A wire network of seven cells at flux 1/2 per square

· · · 1 1 · ·
2 3 3 3 1 4 4
5 3 · 6 · · 7

Equal digits mark the unit squares of one cell, and thin wires follow the cells' outlines. With f = 1/2 flux quanta per square, bound the lowest eigenvalue λ of (−i d/ds − a)², where a is the vector potential along a wire and junctions are Kirchhoff. In a superconductor, λ sets the Little–Parks shift of Tc.

Bounds are rounded outwards (lower ones down, upper ones up). Percentages come from the printed bounds.

From the picture's lower left corner, the junctions are at A(1, 2), B(3, 2), C(5, 2), D(0, 1), E(1, 1), F(3, 1), G(4, 1), H(5, 1), I(6, 1), J(7, 1), K(1, 0). A ring of length P whose flux is δ from an integer costs at least (2πδ/P)². Share out each wire's kinetic energy among rings:

cells enclosed | wires | P | flux | level | share | share×level ≥
1 | BC BG CH GH | 8 | 3/2 | π²/64 | 1/6 | 0.0257
2 | AD AE DE | 4 | 1/2 | π²/16 | 1/6 | 0.1028
5 | DE DK EK | 4 | 1/2 | π²/16 | 1/6 | 0.1028
6 | FG FG′ | 4 | 1/2 | π²/16 | 1/6 | 0.1028
7 | IJ IJ′ | 4 | 1/2 | π²/16 | 1/6 | 0.1028
1, 3 | AB AE BC CH EK FG FK GH | 14 | 7/2 | π²/196 | 1/2 | 0.0251
1, 4 | BC BG CJ GH HI IJ | 12 | 5/2 | π²/144 | 1/6 | 0.0114
2, 3 | AB AD BG DE EK FG FK | 12 | 5/2 | π²/144 | 1/6 | 0.0114
3, 5 | AB AE BG DE DK FG FK | 12 | 5/2 | π²/144 | 1/6 | 0.0114
3, 6 | AB AE BG EK FG′ FK | 12 | 5/2 | π²/144 | 1/6 | 0.0114
4, 7 | CH CJ HI IJ′ | 8 | 3/2 | π²/64 | 1/3 | 0.0514

No wire's shares may exceed 1 in all, and each wire collects share×level from every ring through it. The phase θ is for later.

wire | cells beside it | ℓ | θ = 2πf∫x dy | share used | cost per probability
AB | 3 | 2 | 0 | 1 | 0.0251 + 0.0114 + 0.0114 + 0.0114 = 0.0593
AD | 2 | 2 | 0 | 1/3 | 0.1028 + 0.0114 = 0.1142
AE | 2, 3 | 1 | −π | 1 | 0.1028 + 0.0251 + 0.0114 + 0.0114 = 0.1507
BC | 1 | 4 | −2π | 5/6 | 0.0257 + 0.0251 + 0.0114 = 0.0622
BG | 1, 3 | 2 | −4π | 5/6 | 0.0257 + 0.0114 + 0.0114 + 0.0114 + 0.0114 = 0.0713
CH | 1, 4 | 1 | −5π | 1 | 0.0257 + 0.0251 + 0.0514 = 0.1022
CJ | 4 | 3 | −7π | 1/2 | 0.0114 + 0.0514 = 0.0628
DE | 2, 5 | 1 | 0 | 2/3 | 0.1028 + 0.1028 + 0.0114 + 0.0114 = 0.2284
DK | 5 | 2 | 0 | 1/3 | 0.1028 + 0.0114 = 0.1142
EK | 3, 5 | 1 | −π | 1 | 0.1028 + 0.0251 + 0.0114 + 0.0114 = 0.1507
FG | 3, 6 | 1 | 0 | 1 | 0.1028 + 0.0251 + 0.0114 + 0.0114 = 0.1507
FG′ | 6 | 3 | π | 1/3 | 0.1028 + 0.0114 = 0.1142
FK | 3 | 3 | −2π | 1 | 0.0251 + 0.0114 + 0.0114 + 0.0114 = 0.0593
GH | 1 | 1 | 0 | 5/6 | 0.0257 + 0.0251 + 0.0114 = 0.0622
HI | 4 | 1 | 0 | 1/2 | 0.0114 + 0.0514 = 0.0628
IJ | 4, 7 | 1 | 0 | 1/3 | 0.1028 + 0.0114 = 0.1142
IJ′ | 7 | 3 | π | 1/2 | 0.1028 + 0.0514 = 0.1542

The cheapest wire bounds the whole, so λ ≥ 0.0593, set by AB and FK. From above, London's trial state has constant modulus. If its phase winds (2, 0, 2, 1, 1, 0, 0) times around the cells, its loop currents 2πj obey Kirchhoff's equations, with lengths as resistances and winding − flux as the source:

8j₁ − 2j₃ − j₄ = 2 − 3/2
4j₂ − j₃ − j₅ = −1/2
−2j₁ − j₂ + 10j₃ − j₅ − j₆ = 2 − 2
−j₁ + 6j₄ − j₇ = 1 − 1
−j₂ − j₃ + 4j₅ = 1 − 1/2
−j₃ + 4j₆ = −1/2
−j₄ + 4j₇ = −1/2

Thus j ≈ (0.06103, −0.10011, −0.00032, −0.01113, 0.09989, −0.12508, −0.12778), and Σj×(right side) ≈ 0.2569. Times 4π², over the total length 32, this gives λ ≤ 0.3170. The windings (2, 0, 2, 1, 1, 0, 1) give the next-lowest value, 0.3239.

Solving on each wire gives an exact count. The levels below k² number Σ⌊kℓ/π⌋ plus the negative pivots of the Hermitian matrix with diagonal Σ cot kℓ and off-diagonals −Σexp(iθ)/sin kℓ.

Here every kℓ is below π, so only the pivots count.

k | pivots, A to K | count
0.401 | 4.29, 1.45, 2.02, 3.65, 4.38, 3.13, 3.31, 3.30, 3.11, 0.109, 0.079 | 0
0.4011 | 4.29, 1.45, 2.02, 3.65, 4.38, 3.13, 3.31, 3.29, 3.11, 0.103, −0.018 | 1

The count gives 0.160801 ≤ λ ≤ 0.160882. The rings reach 37% of that upper bound, and London's exceeds it by 97%.

The three methods at this and other fields:

flux f | rings' bound, best shares | λ | London's bound | windings
1/20 | 0.0128 | 0.0225 to 0.0226 | 0.0229 | (0, 0, 0, 0, 0, 0, 0)
1/10 | 0.0331 | 0.0637 to 0.0638 | 0.0690 | (0, 0, 1, 0, 0, 0, 0)
1/5 | 0.0322 | 0.0999 to 0.1000 | 0.119 | (1, 0, 1, 0, 0, 0, 0)
3/10 | 0.0466 | 0.114 to 0.115 | 0.184 | (1, 0, 1, 1, 0, 0, 0)
2/5 | 0.0290 | 0.120 to 0.121 | 0.238 | (1, 0, 2, 1, 0, 0, 0)
1/2 | 0.0627 | 0.160801 to 0.160882 | 0.317 | (2, 0, 2, 1, 1, 0, 0)